Bazley's bounds for two particles on a sphere, with van der Waals repulsion

Two spin-½ fermions on the surface of a sphere in ℝ³ have H = −½(∇₁² + ∇₂²) + V, with V = 5/r⁶ along the chord r, for unit radius. E is the second level of symmetry ¹S, whose states are functions of r alone.

Bounds are rounded outwards (lower ones down, upper ones up). Gaps come from the printed numbers.

Write the state as f(r) times the free state with orbital momenta 0 and 0. On f, H = K + V, and means ⟨…⟩ have the weight r on [0, 2]. Here Krᵏ = ¼k(k + 2) rᵏ − k² rᵏ⁻², so Kr² = −4 + 2r². ⟨Krᵏ⟩ = 0 gives ⟨r²⟩ = 2, ⟨r⁴⟩ = 16/3, ⟨r⁶⟩ = 16, ⟨r⁸⟩ = 256/5 and ⟨r¹⁰⟩ = 512/3.

K has eigenfunctions f₀ = 1 and f₁ = 1 − (1/2)r², at 0 and 2, and ⟨f₁²⟩ = ⟨1 − r² + (1/4)r⁴⟩ = 1 − 2 + 4/3 = 1/3. If P projects on the first n, Schwarz's inequality gives Bazley's V ≥ P(PV⁻¹P)⁻¹P. K plus this smaller operator is an n × n matrix with all other levels untouched, so its levels are lower bounds. V⁻¹ = r⁶/5 needs
⟨f₀|r⁶|f₀⟩ = ⟨r⁶⟩ = 16
⟨f₀|r⁶|f₁⟩ = ⟨r⁶ − (1/2)r⁸⟩ = 16 − 128/5 = −48/5
⟨f₁|r⁶|f₁⟩ = ⟨r⁶ − r⁸ + (1/4)r¹⁰⟩ = 16 − 256/5 + 128/3 = 112/15.
Normalized, V⁻¹ ≈ [[3.200, −3.326], [−3.326, 4.480]], which is inverted before rounding.
For n = 2, inverting and adding K gives [[1.367, 1.015], [1.015, 2.977]], with second eigenvalue 2.172 + √(0.805² + 1.015²) ≈ 3.467 < 6, so E ≥ 3.467.

Against the weight's r, ⟨r⁻⁶⟩ diverges, so first-order theory gives no upper bound. Here are the bounds on E, with gaps relative to V's shift of this level, about 3.64.
n | lower | below the final upper bound
2 | 3.467 | 60%
3 | 5.372 | 7.4%
4 | 5.375 | 7.3%
8 | 5.6376 | 0.13%
16 | 5.642377 | 0.0024%
32 | 5.64246458 | 5.5×10⁻⁶%
Inner projections and Rayleigh–Ritz on 24 powers of r, odd ones included and the trial ones starting at r³ (0.26 s), give 5.64246446 ≤ E ≤ 5.64246478. Altogether 5.64246458 ≤ E ≤ 5.64246478.